Raising a lower bound a few operators at a time: one C–H σ bond and one unpaired electron of the chloromethyl radical with its C–H4 bond stretched to 2.20 Å

The chloromethyl radical (CH₂Cl, SMILES [CH2]Cl), with its C–H4 bond stretched from 1.07 to 2.20 Å. We keep 3 electrons in 3 localized ROHF/cc-pVDZ orbitals of the doublet, and freeze the other 22. Filled in the mean field: 1 = σ(C–H4). Half filled: 2 = p(C). Empty: 3 = σ*(C–H4).

Let a_p and b_p remove an up and a down electron from orbital p, and E_pq = a_p†a_q + b_p†b_q. Then H = Σ h_pq E_pq + ½ Σ (pq|rs) (E_pq E_rs − δ_qr E_ps) is defined by these rounded integrals, with h_pq = h_qp and (pq|rs) = (qp|rs) = (rs|pq). Any others are set to zero. That can drop small repulsion integrals. With that and the rounding, this H is only a model of the active space. Energies are in millihartree.
h11 = −1205, h22 = −1082, h33 = −1036, h13 = −133
(11|11) = 443, (11|22) = 355, (11|33) = 448, (22|22) = 537, (22|33) = 376, (33|33) = 482
(12|12) = 23, (13|13) = 165, (23|23) = 20
(11|13) = 6, (22|13) = 137, (33|13) = 2
(12|23) = 20

E₀ is the lowest energy of this finite-basis H for N↑ = 2 up and N↓ = 1 down electrons. Write u_p = a_p†a_p and d_p = b_p†b_p for the occupations. ⟨H⟩ is linear in the moments, the expectation values of normal-ordered products, which make up the reduced density matrices (RDMs). As H is real, we can take the state to be real, so that a product and its adjoint have the same moment. Minimizing ⟨H⟩ over all values of the moments that meet a chosen set of necessary conditions is a semidefinite program, and gives a lower bound (the variational 2-RDM method, or bootstrap).

The N-representability conditions that we impose are:
- Sum rules: ⟨(N↑ − 2)X⟩ = ⟨(N↓ − 1)X⟩ = 0, where X is 1, a_p†a_q or b_p†b_q.
- Box bounds: a product of occupations has a moment between 0 and 1, and any other moment is within ±0.5.
- ⟨A†A⟩ ≥ 0 for each single operator A that is a product of one or two creators or annihilators.
- The square O†O has ⟨O†O⟩ ≥ 0 for every real combination O of the operators in a chosen basis, so that their moment matrix ⟨A†B⟩ is positive semidefinite. It has a block for each way of changing N↑ and N↓: a†a (with b†b and 1), a†b, b†a, aa, ba, bb, a†a†, a†b†, b†b†, a, b, a† and b†. Complete blocks give the P (pair), Q (hole pair) and G (particle–hole) conditions.

This H is small enough to diagonalize, so we do that first. To make a trial state, we take the main kets of the exact lowest state, and optimize and round their amplitudes. This trial state, which we don't normalize, gives an upper bound. In its kets, pq creates the singlet pair a_p†b_q† + a_q†b_p†, pp creates a_p†b_p†, and a lone p creates a_p†.
ψ = 20|11 2⟩ − 7|33 2⟩ + 4|23 1⟩ + 2|13 2⟩
Its energy is U ≈ −2425.877, and its correlation energy, counted from its first ket, is 64. The orbitals hold 1.74, 1.00 and 0.26 electrons. By the gap we mean U minus the lower bound, and by a gain or loss a rise or fall of the lower bound. We also solve with complete blocks beforehand, and use that bound and E₀ to judge our progress and decide when to stop.

We start with an empty basis. The bound is then −3199.

At each step we look for single operators or small groups that would rule out the current minimizer, and shortlist them, mainly by cheap estimates that use ψ. We try each candidate by solving again, and keep the one that raises the bound most per operator. Those that we show or work through are picked afterwards: the winner, and a sample that favours large gains and violations. Choices are made before rounding, and ties or very near ties are broken arbitrarily. Gains, losses and computed bounds follow from the rounded gaps, so a very small gain or loss shows as zero. Moments, matrix entries, weights and other diagnostics are each rounded from unrounded values, so they can disagree in the last digits, or show as zero when small. Numbers are computed in floating point unless they are called proved. Proved bounds are rounded outwards, and the windows between them come from the printed numbers, as do percentages. By the minimizer we mean the optimal moments, taken near their analytic centre if they aren't unique.

The dual solution is a certificate: it writes ⟨H⟩ as the bound plus nonnegative terms, such as weighted squares. A term's slack is its value in ψ, so the slacks add up to the gap and show where the bound, or ψ, falls short. In a tight certificate, an operator's square can therefore have a large weight only if the operator nearly annihilates ψ. A certificate's split into squares isn't unique, so squares that we quote in different places can come from different splits.

Step 1. The gap is 773. We try 22 candidates, and show 12.
(a) The minimizer has ⟨a1†b2†b1a2⟩ = −0.5 (0.02 in ψ; coefficient 46 in ⟨H⟩, counting every term with this moment) and ⟨d2a1†a3⟩ = −0.5 (0.00 in ψ; coefficient 274 in ⟨H⟩). For A = a1†b2†, B = a2†b1† and C = a3†b2†,
⟨A†A⟩ = 1 − ⟨u1⟩ − ⟨d2⟩ + ⟨u1d2⟩ = 0
⟨A†B⟩ = ⟨a1†b2†b1a2⟩ = −0.5, ⟨B†B⟩ = 1 − ⟨u2⟩ − ⟨d1⟩ + ⟨u2d1⟩ = 0
⟨A†C⟩ = −⟨a1†a3⟩ + ⟨d2a1†a3⟩ = −1, ⟨B†C⟩ = ⟨a2†b1†b2a3⟩ = −0.5, ⟨C†C⟩ = 1 − ⟨u3⟩ − ⟨d2⟩ + ⟨u3d2⟩ = 1
So O = A + 0.8B + 0.7C has ⟨O†O⟩ = −2.3, against 0.23 in ψ.
Adding a1†b2†, a2†b1† and a3†b2† would constrain ⟨d2a1†a3⟩, ⟨a1†b2†b1a2⟩, ⟨a2†b1†b2a3⟩ and ⟨a1†a3⟩, whose box-bound terms have slack 127 + 24 + 13 + 2 = 166. They gain 57.
(b) The minimizer has ⟨a1†b3†b1a3⟩ = −0.5 (−0.01 in ψ; coefficient 330 in ⟨H⟩), ⟨u1⟩ = 1, ⟨u3⟩ = 0, ⟨d1⟩ = 1, ⟨d3⟩ = 0, ⟨u1d3⟩ = 0 and ⟨u3d1⟩ = 0. For O = a1†b3† + a3†b1†,
⟨O†O⟩ = [1 − ⟨u1⟩ − ⟨d3⟩ + ⟨u1d3⟩] + [1 − ⟨u3⟩ − ⟨d1⟩ + ⟨u3d1⟩] + 2⟨a1†b3†b1a3⟩ = 0.00 + 0.00 − 1.00 = −1.00, against 0 in ψ.
Adding a1†b3† and a3†b1† would constrain ⟨a1†b3†b1a3⟩, whose box-bound term has slack 162. They gain 165.
(c) The minimizer has ⟨u2b1†b3⟩ = −0.5 (−0.11 in ψ; coefficient 274 in ⟨H⟩), ⟨b1†b3⟩ = 0.25 (−0.11 in ψ; coefficient −266 in ⟨H⟩), ⟨u2d1⟩ = 1 and ⟨u2d3⟩ = 0. For O = a2†b1 − a2†b3,
⟨O†O⟩ = [⟨d1⟩ − ⟨u2d1⟩] + [⟨d3⟩ − ⟨u2d3⟩] − 2[⟨b1†b3⟩ − ⟨u2b1†b3⟩] = 0.00 + 0.00 − 1.50 = −1.50, against 0 in ψ.
Adding a2†b1 and a2†b3 would constrain ⟨u2b1†b3⟩, whose box-bound term has slack 54. They gain 186.
Gains from other candidates: u1, a1†a3 and b1†b3 → 200; a1†a3 and b1†b3 → 165; a1†b1 and a3†b3 → 165; b1†a1 and b3†a3 → 27; b3a1, b2a2 and b1a3 → 175; b3a1 and b1a3 → 135; b1a3 and b3a3 → 65; a1†b2†, a2†b1† and a2†b3† → 83; a2†b1† and a2†b3† → 40.
We keep a2†b1 and a2†b3.

In tables, O combines the new operators, and perhaps some already in the basis, so that its square has a negative average at the minimizer.

Step 2. The gap is 587. We try 22 candidates, and show 7.
The off-diagonal moments that lower the minimizer's energy most, relative to ψ, are ⟨a1†b3†b1a3⟩ = −0.5 (−0.01 in ψ; coefficient 330 in ⟨H⟩), ⟨d2a1†a3⟩ = −0.5 (0.00 in ψ; coefficient 274 in ⟨H⟩) and ⟨u2b1†b3⟩ = −0.5 (−0.11 in ψ; coefficient 274 in ⟨H⟩).
The minimizer has ⟨a1†b1†b2a2⟩ = −0.5 (0.00 in ψ; coefficient 46 in ⟨H⟩), ⟨d1⟩ = 1, ⟨d2⟩ = 0, ⟨u1d2⟩ = 0 and ⟨u2d1⟩ = 1. For O = a1†b2 − a2†b1,
⟨O†O⟩ = [⟨d2⟩ − ⟨u1d2⟩] + [⟨d1⟩ − ⟨u2d1⟩] + 2⟨a1†b1†b2a2⟩ = 0.00 + 0.00 − 1.00 = −1.00, against 0 in ψ.
Adding a1†b2 would constrain ⟨a1†b1†b2a2⟩ and ⟨a1†b3†b2a2⟩, whose box-bound terms have slack 23 + 20 = 43. It gains 43.
Other candidates:
add | O | ⟨O†O⟩ | in ψ | gain
a1†a3, b1†b3, d2 | a1†a3 + 0.7 b1†b3 + 0.7 d2 | −1.4 | 0.17 | 272
a2†a1, b1†b2 | a2†a1 + b1†b2 | −1.0 | 0.07 | 23
a3†b2 | a2†b1 − a3†b2 | −1.0 | 0 | 40
b2a1, b3a2, b2a3 | b2a1 + b3a2 + b2a3 | −3.0 | 0.10 | 66
b3a1, b1a3 | b3a1 + b1a3 | −1.0 | 0 | 51
a1†b3†, a3†b1† | a1†b3† + a3†b1† | −1.0 | 0 | 165
We keep a1†a3, b1†b3 and d2. The new certificate has a1†a3 in the square of a1†a3 + 0.74 b1†b3 + 0.59 d2, with weight 222, and its cross terms with a1†a3 supply all of the coefficient 330 of ⟨a1†b3†b1a3⟩ in ⟨H⟩.

Step 3. The gap is 315. We try 22 candidates, and show 12.
Slack in each block or other part of the certificate, leaving out any that rounds to zero: box bounds 252, single operators 25, a†a 38.
Terms with most slack, taking at most one from each block: 330(0.5 + ⟨a1†b1†b3a3⟩) has 67; the square of a1†a3 + 0.75 b1†b3 + 0.59 d2 with weight 222 has 39.
(a) The minimizer has ⟨u1u3⟩ = 0.74 (0.03 in ψ), ⟨d1⟩ = 0.26 (0.85 in ψ), ⟨a1†b1†b3a3⟩ = −0.5 (−0.30 in ψ; coefficient 330 in ⟨H⟩), ⟨u3⟩ = 1 and ⟨d1d3⟩ = 0. For O = a1†a3 + b3†b1,
⟨O†O⟩ = [⟨u3⟩ − ⟨u1u3⟩] + [⟨d1⟩ − ⟨d1d3⟩] + 2⟨a1†b1†b3a3⟩ = 0.26 + 0.26 − 1.00 = −0.48, against 0.37 in ψ.
Adding b3†b1 would constrain ⟨a1†b1†b3a3⟩, whose box-bound term has slack 67. It gains 73.
(b) The minimizer has ⟨u1⟩ = 0.74 and ⟨d3⟩ = 0. For O = a3†a1 + b1†b3,
⟨O†O⟩ = [⟨u1⟩ − ⟨u1u3⟩] + [⟨d3⟩ − ⟨d1d3⟩] + 2⟨a1†b1†b3a3⟩ = 0.00 + 0.00 − 1.00 = −1.00, against 0.37 in ψ.
Adding a3†a1 would constrain ⟨a1†b1†b3a3⟩, whose box-bound term has slack 67. It gains 73.
Gains from other candidates: the constant → 18; the constant, a3†a1 and d3 → 90; u2 → 15; a1†b2 → 43; a3†b2 → 40; b1a1, b2a2 and b3a3 → 82; b1a1 and b3a3 → 39; b3a1 and b2a2 → 20; a1†b1† and a3†b3† → 64; a1†b2†, a2†b1† and a3†b2† → 39.
We keep b3†b1, which moves an electron from σ(C–H4) to σ*(C–H4). To see why a1†a3 and b3†b1 go together, note that a1†a3|33 2⟩ = b3†b1|11 2⟩. These kets have amplitudes −7 and 20 in ψ, so they cancel in a1†a3 + 0.35 b3†b1. Its square averages to 0.0095 in ψ, against 0.11 for a1†a3 alone. The new certificate has b3†b1 in the square of a1†a3 + 0.83 b1†b3 + 0.66 d2 + 0.5 b3†b1, with weight 198, and its cross terms with b3†b1 supply 198 of the coefficient 330 of ⟨a1†b1†b3a3⟩ in ⟨H⟩.

Step 4. The gap is 241.6. We try 22 candidates, and show 9.
(a) The minimizer has ⟨a2†b2†b1a3⟩ = −0.5 (0.00 in ψ; coefficient 40 in ⟨H⟩), ⟨d1⟩ = 1, ⟨d2⟩ = 0, ⟨u2d1⟩ = 1 and ⟨u3d2⟩ = 0. For O = a2†b1 − a3†b2,
⟨O†O⟩ = [⟨d1⟩ − ⟨u2d1⟩] + [⟨d2⟩ − ⟨u3d2⟩] + 2⟨a2†b2†b1a3⟩ = 0.00 + 0.00 − 1.00 = −1.00, against 0 in ψ.
Adding a3†b2 would constrain ⟨a2†b2†b1a3⟩ and ⟨a2†b2†b3a3⟩, whose box-bound terms have slack 20 + 20 = 40. It gains 40.0.
(b) The minimizer has ⟨a1†b1†b3a3⟩ = −0.5 (−0.30 in ψ; coefficient 330 in ⟨H⟩), ⟨d3⟩ = 0 (0.11 in ψ), ⟨u1⟩ = 0.75, ⟨u1u3⟩ = 0 and ⟨d1d3⟩ = 0. For O = b1†b3 + 0.5 a3†a1,
⟨O†O⟩ = [⟨d3⟩ − ⟨d1d3⟩] + 0.25[⟨u1⟩ − ⟨u1u3⟩] + ⟨a1†b1†b3a3⟩ = 0.00 + 0.19 − 0.50 = −0.31, against 0.030 in ψ.
Adding a3†a1 would constrain ⟨a1†b1†b3a3⟩, whose box-bound term has slack 27. It gains 55.2.
(c) The minimizer has ⟨a1†b1†b2a2⟩ = −0.5 (0.00 in ψ; coefficient 46 in ⟨H⟩) and ⟨a2†b2†b3a3⟩ = −0.5 (0.00 in ψ; coefficient 40 in ⟨H⟩). For A = a1†b1†, B = a2†b2† and C = a3†b3†,
⟨A†A⟩ = 1 − ⟨u1⟩ − ⟨d1⟩ + ⟨u1d1⟩ = 0
⟨A†B⟩ = ⟨a1†b1†b2a2⟩ = −0.5, ⟨B†B⟩ = 1 − ⟨u2⟩ − ⟨d2⟩ + ⟨u2d2⟩ = 0
⟨A†C⟩ = ⟨a1†b1†b3a3⟩ = −0.5, ⟨B†C⟩ = ⟨a2†b2†b3a3⟩ = −0.5, ⟨C†C⟩ = 1 − ⟨u3⟩ − ⟨d3⟩ + ⟨u3d3⟩ = 0.75
So O = A + B + 0.6C has ⟨O†O⟩ = −1.9, against 0.05 in ψ.
Adding a1†b1†, a2†b2† and a3†b3† would constrain ⟨a1†b1†b3a3⟩, ⟨a1†b1†b2a2⟩ and ⟨a2†b2†b3a3⟩, whose box-bound terms have slack 27 + 23 + 20 = 70. They gain 84.4.
Gains from other candidates: the constant → 4.2; d3 → 6.3; a1†b2 → 43.0; b2a2 and b1a3 → 19.4; a1†b1†, a2†b2† and a3†b1† → 47.0; a2†b2† and a3†b1† → 20.0.
We keep a3†a1, which moves an electron from σ(C–H4) to σ*(C–H4). Note that b1†b3|33 2⟩ = a3†a1|11 2⟩. These kets have amplitudes −7 and 20 in ψ, so they cancel in b1†b3 + 0.35 a3†a1. Its square averages to 0.0095 in ψ, against 0.11 for b1†b3 alone. The new certificate has a3†a1 in the square of b1†b3 + 0.65 a1†a3 + 0.38 a3†a1 + 0.36 d2 + …, with weight 223, and its cross terms with a3†a1 supply 171 of the coefficient 330 of ⟨a1†b1†b3a3⟩ in ⟨H⟩.

Step 5. The gap is 186.4. We try 22 candidates, and show 9.
Slack by part: box bounds 178, single operators 4, a†a 4.
Terms with most slack: 46(0.5 + ⟨a1†b2†b1a2⟩) has 24; 46(0.5 + ⟨a1†b1†b2a2⟩) has 23.
Off the diagonal, the energy is lowered most by ⟨u2b1†b3⟩ = −0.5 (−0.11 in ψ; coefficient 274 in ⟨H⟩), ⟨a1†a3⟩ = 0.5 (0.11 in ψ; coefficient −266 in ⟨H⟩), ⟨a1†b2†b1a2⟩ = −0.5 (0.02 in ψ; coefficient 46 in ⟨H⟩) and ⟨a1†b1†b2a2⟩ = −0.5 (0.00 in ψ; coefficient 46 in ⟨H⟩).
The minimizer has ⟨a1†a3⟩ = 0.5 (0.11 in ψ; coefficient −266 in ⟨H⟩), ⟨u3b1†b3⟩ = 0.10 (−0.03 in ψ; coefficient 4 in ⟨H⟩), ⟨u1⟩ = 0.89, ⟨u3⟩ = 0.20, ⟨d3⟩ = 0.12, ⟨u1u3⟩ = 0.10, ⟨d1d3⟩ = 0 and ⟨a1†b1†b3a3⟩ = −0.31. For O = u3 − 0.9 b1†b3 − 0.7 a3†a1,
⟨O†O⟩ = ⟨u3⟩ + 0.81[⟨d3⟩ − ⟨d1d3⟩] + 0.49[⟨u1⟩ − ⟨u1u3⟩] − 1.8⟨u3b1†b3⟩ − 1.4⟨a1†a3⟩ + 1.26⟨a1†b1†b3a3⟩ = 0.20 + 0.10 + 0.39 − 0.18 − 0.70 − 0.39 = −0.58, against 0.18 in ψ.
Adding u3 would constrain ⟨a1†a3⟩ and ⟨u3d2⟩, whose box-bound terms have slack 4 + 0 = 4. It gains 6.9.
Other candidates:
add | O | ⟨O†O⟩ | in ψ | gain
u1 | a1†a3 − b1†b3 − 0.8 u1 | −0.81 | 0.49 | 12.4
a1†a2, a3†a2, b1†b2 | b1†b2 + 0.9 a1†a2 + 0.6 a3†a2 | −1.7 | 0.14 | 45.1
d3 | a1†a3 − d3 | −0.78 | 0.16 | 6.8
a1†b2 | a1†b2 − a2†b3 | −1.0 | 0 | 42.3
a1†b3, a2†b2, a3†b3 | a1†b3 − a2†b2 + a3†b3 | −2.9 | <0.01 | 43.5
a3†b2 | a2†b3 − a3†b2 | −1.0 | 0 | 39.4
b2a1, b1a2, b3a2 | b2a1 + 0.9 b3a2 + 0.6 b1a2 | −1.7 | 0.22 | 42.2
a1†b1†, a2†b2†, a3†b1† | a1†b1† + a3†b1† + 0.9 a2†b2† | −2.7 | 0.05 | 42.8
We keep a1†b2, which moves an electron from p(C) to σ(C–H4) and flips its spin.

Step 6. The gap is 144.1. We try 22 candidates, and show 11.
(a) The minimizer has ⟨a1†b2†b3a2⟩ = −0.5 (−0.06 in ψ; coefficient 40 in ⟨H⟩), ⟨a1†b2†b1a2⟩ = −0.5 (0.02 in ψ; coefficient 46 in ⟨H⟩), ⟨u2b1†b3⟩ = −0.5 (−0.11 in ψ; coefficient 274 in ⟨H⟩), ⟨u1d2⟩ = 0, ⟨u2d1⟩ = 0.76 and ⟨u2d3⟩ = 0.01. For O = b2a1 + b3a2 + 0.6 b1a2,
⟨O†O⟩ = ⟨u1d2⟩ + ⟨u2d3⟩ + 0.36⟨u2d1⟩ + 2⟨a1†b2†b3a2⟩ + 1.2⟨a1†b2†b1a2⟩ + 1.2⟨u2b1†b3⟩ = 0.00 + 0.01 + 0.27 − 1.00 − 0.60 − 0.60 = −1.92, against 0.22 in ψ.
Adding b2a1, b1a2 and b3a2 would constrain ⟨a1†b2†b1a2⟩, ⟨a1†b2†b3a2⟩ and ⟨u2b1†b3⟩, whose box-bound terms have slack 24 + 18 + 5 = 47. They gain 42.9.
(b) The minimizer has ⟨a2†b3†b2a3⟩ = −0.5 (0.02 in ψ; coefficient 40 in ⟨H⟩) and ⟨a2†b1†b2a3⟩ = −0.5 (−0.17 in ψ; coefficient 40 in ⟨H⟩). For A = a3†b3, B = a2†b2 and C = a3†b1,
⟨A†A⟩ = ⟨d3⟩ − ⟨u3d3⟩ = 0.01
⟨A†B⟩ = −⟨a2†b3†b2a3⟩ = 0.5, ⟨B†B⟩ = ⟨d2⟩ − ⟨u2d2⟩ = 0
⟨A†C⟩ = ⟨b1†b3⟩ − ⟨u3b1†b3⟩ = −0.61, ⟨B†C⟩ = −⟨a2†b1†b2a3⟩ = 0.5, ⟨C†C⟩ = ⟨d1⟩ − ⟨u3d1⟩ = 0.68
So O = A − 0.9B + 0.7C has ⟨O†O⟩ = −2.0, against 0.15 in ψ.
Adding a2†b2, a3†b1 and a3†b3 would constrain ⟨a2†b3†b2a3⟩ and ⟨a2†b1†b2a3⟩, whose box-bound terms have slack 21 + 13 = 34. They gain 40.0, though none of them helps alone.
(c) The minimizer has ⟨a2†b2†b3a3⟩ = −0.5 (0.00 in ψ; coefficient 40 in ⟨H⟩), ⟨d2⟩ = 0.00, ⟨d3⟩ = 0.12 and ⟨u3d2⟩ = 0.00. For O = a3†b2 − 0.9 a2†b3,
⟨O†O⟩ = [⟨d2⟩ − ⟨u3d2⟩] + 0.81[⟨d3⟩ − ⟨u2d3⟩] + 1.8⟨a2†b2†b3a3⟩ = 0.00 + 0.09 − 0.90 = −0.81, against 0 in ψ.
Adding a3†b2 would constrain ⟨a2†b2†b1a3⟩ and ⟨a2†b2†b3a3⟩, whose box-bound terms have slack 20 + 20 = 40. It gains 39.2.
Gains from other candidates: a1†a2, a3†a2 and b1†b2 → 45.8; d1 → 4.8; d3 → 6.4; a1†b3, a2†b2 and a3†b3 → 43.9; b1a2, b3a2 and b2a3 → 40.9; b2a2 and b1a3 → 18.3; a1†b2†, a2†b1† and a3†b2† → 40.7; a2†b2† and a3†b1† → 16.4.
We keep a3†b2, which moves an electron from p(C) to σ*(C–H4) and flips its spin.

Step 7. The gap is 104.9. We try 22 candidates, and show 10.
(a) The minimizer has ⟨d3a1†a3⟩ = 0.5 (0.03 in ψ; coefficient 4 in ⟨H⟩), ⟨u3⟩ = 0.34, ⟨d3⟩ = 0.12 and ⟨u1u3⟩ = 0.25. For O = a1†a3 − d3,
⟨O†O⟩ = [⟨u3⟩ − ⟨u1u3⟩] + ⟨d3⟩ − 2⟨d3a1†a3⟩ = 0.09 + 0.12 − 1.00 = −0.79, against 0.16 in ψ.
Adding d3 would constrain ⟨d3a1†a3⟩, whose box-bound term has slack 4. It gains 6.3.
(b) The minimizer has ⟨a1†b2†b1a2⟩ = −0.5 (0.02 in ψ; coefficient 46 in ⟨H⟩) and ⟨a1†b2†b3a2⟩ = −0.5 (−0.06 in ψ; coefficient 40 in ⟨H⟩). For A = a1†b2†, B = a2†b1†, C = a2†b3† and D = a3†b2†,
⟨A†A⟩ = 1 − ⟨u1⟩ − ⟨d2⟩ + ⟨u1d2⟩ = 0.09
⟨A†B⟩ = ⟨a1†b2†b1a2⟩ = −0.5, ⟨B†B⟩ = 1 − ⟨u2⟩ − ⟨d1⟩ + ⟨u2d1⟩ = 0.12
⟨A†C⟩ = ⟨a1†b2†b3a2⟩ = −0.5, ⟨B†C⟩ = −⟨b1†b3⟩ + ⟨u2b1†b3⟩ = −0.12, ⟨C†C⟩ = 1 − ⟨u2⟩ − ⟨d3⟩ + ⟨u2d3⟩ = 0.13
⟨A†D⟩ = −⟨a1†a3⟩ + ⟨d2a1†a3⟩ = −0.50, ⟨B†D⟩ = ⟨a2†b1†b2a3⟩ = −0.5, ⟨C†D⟩ = ⟨a2†b3†b2a3⟩ = −0.5, ⟨D†D⟩ = 1 − ⟨u3⟩ − ⟨d2⟩ + ⟨u3d2⟩ = 0.66
So O = A + 0.8B + 0.8C + 0.7D has ⟨O†O⟩ = −3.0, against 0.18 in ψ.
Adding a1†b2†, a2†b1†, a2†b3† and a3†b2† would constrain ⟨a1†b2†b1a2⟩, ⟨a2†b3†b2a3⟩, ⟨a1†b2†b3a2⟩, ⟨a2†b1†b2a3⟩ and 2 more, whose box-bound terms have slack 24 + 21 + 18 + 13 + 8 = 84. They gain 85.5.
(c) The minimizer has ⟨u2a1†a3⟩ = 0.5 (0.11 in ψ; coefficient 234 in ⟨H⟩) and ⟨u2⟩ = 0.75. For O = a1†a3 − 0.5 u2,
⟨O†O⟩ = [⟨u3⟩ − ⟨u1u3⟩] + 0.25⟨u2⟩ − ⟨u2a1†a3⟩ = 0.09 + 0.19 − 0.50 = −0.22, against 0.24 in ψ.
Adding u2 would constrain ⟨u2b1†b3⟩ and ⟨u2a1†a3⟩, whose box-bound terms have slack 5 + 4 = 9. It gains 13.5.
Gains from other candidates: the constant → 11.0; a1†a2, a3†a2, b1†b2 and b3†b2 → 83.8; a1†b3, a2†b2 and a3†b3 → 44.0; a2†b2, a3†b1 and a3†b3 → 41.8; b2a1, b1a2, b3a2 and b2a3 → 82.5; b1a2, b3a2 and b2a3 → 41.4; a1†b2†, a2†b1† and a3†b2† → 40.7.
We keep a1†b2†, a2†b1†, a2†b3† and a3†b2†. Note that a2†b1†|23 1⟩ = −a3†b2†|11 2⟩. These kets have amplitudes 4 and 20 in ψ, so they cancel in a2†b1† + 0.2 a3†b2†. Its square averages to 0.00034 in ψ, against 0.034 for a2†b1† alone. The new certificate has a3†b2† in the square of a2†b1† + a2†b3† + 0.5 a1†b2† + 0.38 a3†b2†, with weight 52, and its cross terms with a3†b2† supply all of the coefficient 40 of ⟨a2†b1†b2a3⟩ in ⟨H⟩.

Step 8. The gap is 19.41. We try 22 candidates, and show 9.
Terms with most slack: 12(0.5 + ⟨u2b1†b3⟩) has 4.6; 8.0(0.5 − ⟨d3a1†a3⟩) has 3.8.
(a) The minimizer has ⟨b1†b3⟩ = −0.42 (−0.11 in ψ; coefficient −266 in ⟨H⟩), ⟨d1a1†a3⟩ = −0.26 (0.08 in ψ; coefficient 12 in ⟨H⟩), ⟨u1⟩ = 0.90, ⟨d1⟩ = 0.86, ⟨d3⟩ = 0.12, ⟨u1u3⟩ = 0.17, ⟨d1d3⟩ = 0 and ⟨a1†b1†b3a3⟩ = −0.29. For O = b1†b3 + 0.5 d1 + 0.4 a3†a1,
⟨O†O⟩ = [⟨d3⟩ − ⟨d1d3⟩] + 0.25⟨d1⟩ + 0.16[⟨u1⟩ − ⟨u1u3⟩] + ⟨b1†b3⟩ + 0.8⟨a1†b1†b3a3⟩ + 0.4⟨d1a1†a3⟩ = 0.12 + 0.22 + 0.12 − 0.42 − 0.23 − 0.10 = −0.29, against 0.15 in ψ.
Adding d1 gains 6.96.
(b) The minimizer has ⟨a1†a3⟩ = 0.24 (0.11 in ψ; coefficient −266 in ⟨H⟩), ⟨u3⟩ = 0.27, ⟨u1d1⟩ = 0.76 and ⟨u3d1⟩ = 0.18. For O = a1†b1† + a3†b1†,
⟨O†O⟩ = [1 − ⟨u1⟩ − ⟨d1⟩ + ⟨u1d1⟩] + [1 − ⟨u3⟩ − ⟨d1⟩ + ⟨u3d1⟩] + 2[⟨d1a1†a3⟩ − ⟨a1†a3⟩] = 0.00 + 0.05 − 1.00 = −0.95, against 0.053 in ψ.
Adding a1†b1† and a3†b1† gains 3.85, though neither helps alone.
Gains from other candidates: u2 → 6.21; d3 → 6.65; a1†b3 and a3†b3 → 3.97; a2†b2 and a3†b3 → 0.49; b3a1 and b3a3 → 3.23; a1†b1† and a3†b3† → 3.84; b1†b2† and b2†b3† → 0.90.
We keep d1, which counts the down electrons in σ(C–H4). The new certificate has d1 in the square of b1†b3 + 0.4 a3†a1 + 0.07 d2 + 0.07 d1 + 0.04 a1†a3 + …, with weight 132, and its cross terms with d1 supply 8.0 of the coefficient 12 of ⟨d1a1†a3⟩ in ⟨H⟩.

Step 9. The gap is 12.45. We try 22 candidates, and show 8.
Slack by part: box bounds 4.0, single operators 3.0, a†a 1.5, a†b† 4.0.
Terms with most slack: 6.1(0.5 − ⟨u3b1†b3⟩) has 3.2; the square of a1†b3 with weight 29 has 3.0; the square of a1†b2† − 0.7 a2†b3† − 0.38 a2†b1† + 0.21 a3†b2† with weight 13 has 2.8.
add | O | ⟨O†O⟩ | in ψ | gain
u1 | b1†b3 + 0.8 u1 − 0.5 d1 | −0.42 | 0.20 | 4.93
u2 | a1†a3 − 0.8 u2 + 0.6 d1 | −0.17 | 0.14 | 3.05
u3 | b1†b3 − 0.9 u3 | −0.55 | 0.28 | 5.47
d3 | a1†a3 − d3 | −0.23 | 0.16 | 1.92
a1†b1, a1†b3 | a1†b3 − 0.9 a1†b1 | −0.68 | 0.16 | 3.23
b1†a3, b3†a3 | b1†a3 + 0.9 b3†a3 | −0.65 | 0.22 | 2.83
b1a3, b3a3 | b3a3 − 0.9 b1a3 | −0.68 | 0.16 | 3.00
a1†b1†, a1†b3†, a3†b3† | a1†b1† + 0.8 a1†b3† + 0.3 a3†b3† | −0.74 | 0.014 | 7.68
We keep u3, which counts the up electrons in σ*(C–H4). The new certificate has u3 in the square of a1†a3 − 0.69 b1†b3 − 0.34 a3†a1 + 0.21 u3 + …, with weight 53.

If a square averages to −v at the minimizer, forcing it up to zero should raise the bound by about kv²/2, where k is its stiffness. A new operator often gains more than that, since it allows other squares too. One extra solve gives the stiffness of every square: 1/k = gᵀ(∇²Φ)⁻¹g, where g is the gradient of that average with respect to the independent moments, and Φ = −μ Σ log det is the interior-point solver's barrier, summed over the blocks and scalar inequalities, at the central path's point with μ = gap/200. These estimates can be a poor guide, so we leave them out at steps where box bounds account for much of the gap, and out of a step's table, or its set of worked examples, if that has an estimate far above the gap.

Step 10. The gap is 6.98. We try 22 candidates, and show 11.
(a) The minimizer has ⟨a1†b2†b3a2⟩ = 0.10 (−0.06 in ψ; coefficient 40 in ⟨H⟩), ⟨u1d2⟩ = 0.02 and ⟨u2d3⟩ = 0.02. For O = b2a1 − b3a2,
⟨O†O⟩ = ⟨u1d2⟩ + ⟨u2d3⟩ − 2⟨a1†b2†b3a2⟩ = 0.020 + 0.020 − 0.200 = −0.160, against 0.26 in ψ.
Adding b2a1 and b3a2 would give the enlarged matrix the lowest eigenvalue −0.080, whose eigenvector's square has stiffness 450, which suggests a gain of 1.4. They gain 0.40.
(b) The minimizer has ⟨u1u3⟩ = 0.23 (0.03 in ψ) and ⟨a1†a3⟩ = 0.21 (0.11 in ψ; coefficient −266 in ⟨H⟩). For A = a1†a3, B = u1, C = d1 and D = b3†b1,
⟨A†A⟩ = ⟨u3⟩ − ⟨u1u3⟩ = 0.09
⟨A†B⟩ = ⟨a1†a3⟩ = 0.21, ⟨B†B⟩ = ⟨u1⟩ = 0.91
⟨A†C⟩ = ⟨d1a1†a3⟩ = 0.02, ⟨B†C⟩ = ⟨u1d1⟩ = 0.77, ⟨C†C⟩ = ⟨d1⟩ = 0.85
⟨A†D⟩ = ⟨a1†b1†b3a3⟩ = −0.27, ⟨B†D⟩ = ⟨u1b1†b3⟩ = 0.13, ⟨C†D⟩ = 0, ⟨D†D⟩ = ⟨d1⟩ − ⟨d1d3⟩ = 0.85
So O = A − 0.6B + 0.4C + 0.4D has ⟨O†O⟩ = −0.19, against 0.034 in ψ.
Adding u1 would give eigenvalue −0.16 and stiffness 110, so we expect 1.4. It gains 2.44.
(c) The minimizer has ⟨d3a1†a3⟩ = 0.20 (0.03 in ψ; coefficient 4 in ⟨H⟩), ⟨u1d3⟩ = 0.12 (0.01 in ψ), ⟨d3⟩ = 0.12 and ⟨u3d3⟩ = 0.10. For O = a1†b3 + a3†b3,
⟨O†O⟩ = [⟨d3⟩ − ⟨u1d3⟩] + [⟨d3⟩ − ⟨u3d3⟩] − 2⟨d3a1†a3⟩ = 0.00 + 0.02 − 0.40 = −0.38, against 0.053 in ψ.
Adding a1†b3 and a3†b3 would give eigenvalue −0.19 and stiffness 91, so we expect 1.6. They gain 1.13, though neither helps alone.
Gains from other candidates: the constant → 0.93; d3 → 0.93; a1†b1 and a1†b3 → 2.42; a1†b3, a3†b1 and a3†b3 → 5.30; b2a1, b3a2 and b2a3 → 0.60; b3a2 and b2a3 → 0.59; a1†b1† and a3†b1† → 0.98; a1†b1† and a3†b3† → 3.88.
We keep u1, which counts the up electrons in σ(C–H4). The new certificate has u1 in the square of b1†b3 + 0.37 a3†a1 + 0.3 d2 − 0.12 u1 + …, with weight 125.

With 16 operators added, the bound is −2430.42 and the gap is 4.54. We stop here to keep the program small.

To judge what completing one block would gain, we can add up kv²/2 over the negative eigenvectors that it would have at the last minimizer:
block | lowest eigenvalue | Σ kv²/2 | gain
a†a | −0.11 | 1.7 | 1.82
a†b | −0.20 | 7.8 | 4.52
b†a | −0.045 | 0.49 | 0.47
aa | 0.10 | 0 | 0.00
ba | −0.15 | 5.0 | 4.51
bb | 0 | 0 | 0.00
a†a† | 0 | 0 | 0.00
a†b† | −0.11 | 13 | 2.87
b†b† | 0.049 | 0 | 0.00
Completing every block, which gives all of P, Q and G, would leave a gap of 0.019. Adding the T1 and T2 conditions as well, ⟨O†O + OO†⟩ ≥ 0 for every cubic O, would leave 0.019.

To see which of the first 9 choices still matter, we take each out of the final basis in turn:
operators | gain when added | loss if removed now
a2†b1, a2†b3 | 186 | 94.8
a1†a3, b1†b3, d2 | 272 | 282.8
b3†b1 | 73 | 56.6
a3†a1 | 55.2 | 58.1
a1†b2 | 42.3 | 45.4
a3†b2 | 39.2 | 42.4
a1†b2†, a2†b1†, a2†b3†, a3†b2† | 85.5 | 77.2
d1 | 6.96 | 8.38
u3 | 5.47 | 2.98

A cheaper search takes the candidate with the highest score per operator at each step, without trying the others. Let −v be the lowest eigenvalue that the candidate's block would have at the minimizer, and s the average in ψ of that eigenvector's square. From the same start, each score picks up to 13 operators, and stops sooner if it finds no candidate that fits. These are its picks, and the gap after each:
By the violation v: a1†b2†, a2†b1†, a2†b3† and a3†b2† → 633; a1†b3† and a3†b3† → 625; a1†b1† and a3†b1† → 179.3; a2†b2† → 97.6; a2†a3, b2†b1 and b2†b3 → 81.8; b3†b2 → 81.7.
By the relative violation v/(v + s): a1†b1 and a3†b3 → 608; a1†b3 → 533; a2†b2 → 473; a3†b1 → 348; a1†b2 and a2†b3 → 328; a2†b1 → 161.0; a3†b2 → 0.019.
By their product v²/(v + s): a1†b2†, a2†b1†, a2†b3† and a3†b2† → 633; a2†b1 and a2†b3 → 496; a1†b2 → 453; a3†b2 → 292.4; a1†b1 and a3†b3 → 127.4; a1†b3 → 123.5; a3†b1 → 1.674; a2†b2 → 0.019.
The search above left 19.41 after 13 operators.

For a proof in whole numbers, we take the conditions that we chose, and leave out operators or split blocks wherever that loses little. We then search for whole numbers near their sum-of-squares certificate for 10⟨H⟩, by lattice reduction and simulated annealing, having found nothing good enough for 2⟨H⟩ or 4⟨H⟩. Each Gram matrix Z below is given by its lower triangle. It is positive semidefinite, since in Gaussian elimination every pivot is positive, and so Σ Z_AB ⟨A†B⟩ ≥ 0.

a1†a3: 2279
b1†b3: 1451 2239
a3†a1: 555 839 315
b3†b1: 811 520 199 289
d2: 154 461 171 55 115
d1: −47 236 87 −16 70 56
u3: 30 −186 −69 10 −56 −44 38
u1: 0 −136 −50 0 −38 −28 22 15
Pivots: 2279, 1315, 0.51, 0.34, 2.6, 1.1, 1.0, 0.08

a1†b2: 2623
a3†b2: −954 2434
a2†b3: −200 −200 723
a2†b1: −230 −200 −601 705
Pivots: 2623, 2087, 672, 6.8

a2†b1†: 609
a2†b3†: 573 585
a1†b2†: 230 200 94
a3†b2†: 200 200 71 69
Pivots: 609, 46, 1.3, 0.20

Single squares, with |O|² = O†O: 258|a1†b3|²
Sum rules: (N↑ − 2)(−9798 + 2570 u1 + 2340 a1†a3 + 750 u2 + 2810 u3 + 4568 d1 + 392 b1†b3 + 6237 d2 + 4820 d3) + (N↓ − 1)(−3355 − 82 u1 + 40 a1†a3 − 922 u2 − 3886 d1 + 1308 b1†b3 − 5664 d2 − 3493 d3)
Subtract the averages of all these from 10⟨H⟩. For example, these coefficients of 10⟨H⟩ split as follows:
⟨a1†a3⟩: −2660 = −138 (a†a) − 142 (a†b†) − 2380 (sum rules)
⟨b1†b3⟩: −2660 = 472 (a†a) − 1202 (a†b) − 1146 (a†b†) − 784 (sum rules)
⟨u1b1†b3⟩: 120 = −272 (a†a) + 392 (sum rules)
⟨u2a1†a3⟩: 2340 = 2340 (sum rules)
⟨a1†b2†b3a2⟩: 400 = 400 (a†b†)
⟨a1†b3†b1a3⟩: 3300 = 3300 (a†a)
⟨a1†b1†b3a3⟩: 3300 = 3300 (a†a)
⟨u2b1†b3⟩: 2740 = 1202 (a†b) + 1146 (a†b†) + 392 (sum rules)
⟨a2†b1†b2a3⟩: 400 = 400 (a†b†)
The remainder is −24308 + 55⟨u2d2⟩ + 12730⟨d1d2⟩ + 12737⟨d1d3⟩ + 12717⟨d2d3⟩, which by the box bounds is at least −24308.
So E₀ ≥ −24308/10. The computed bound was −2430.42, so this shorter proof gives up 0.38.

With the trial state, we have proved −2430.80 ≤ E₀ ≤ −2425.87, a window of 4.93, or 7.7% of ψ's correlation energy. Our earlier diagonalization gave E₀ ≈ −2425.90, so the lower bound is off by 4.90 and the upper by 0.03.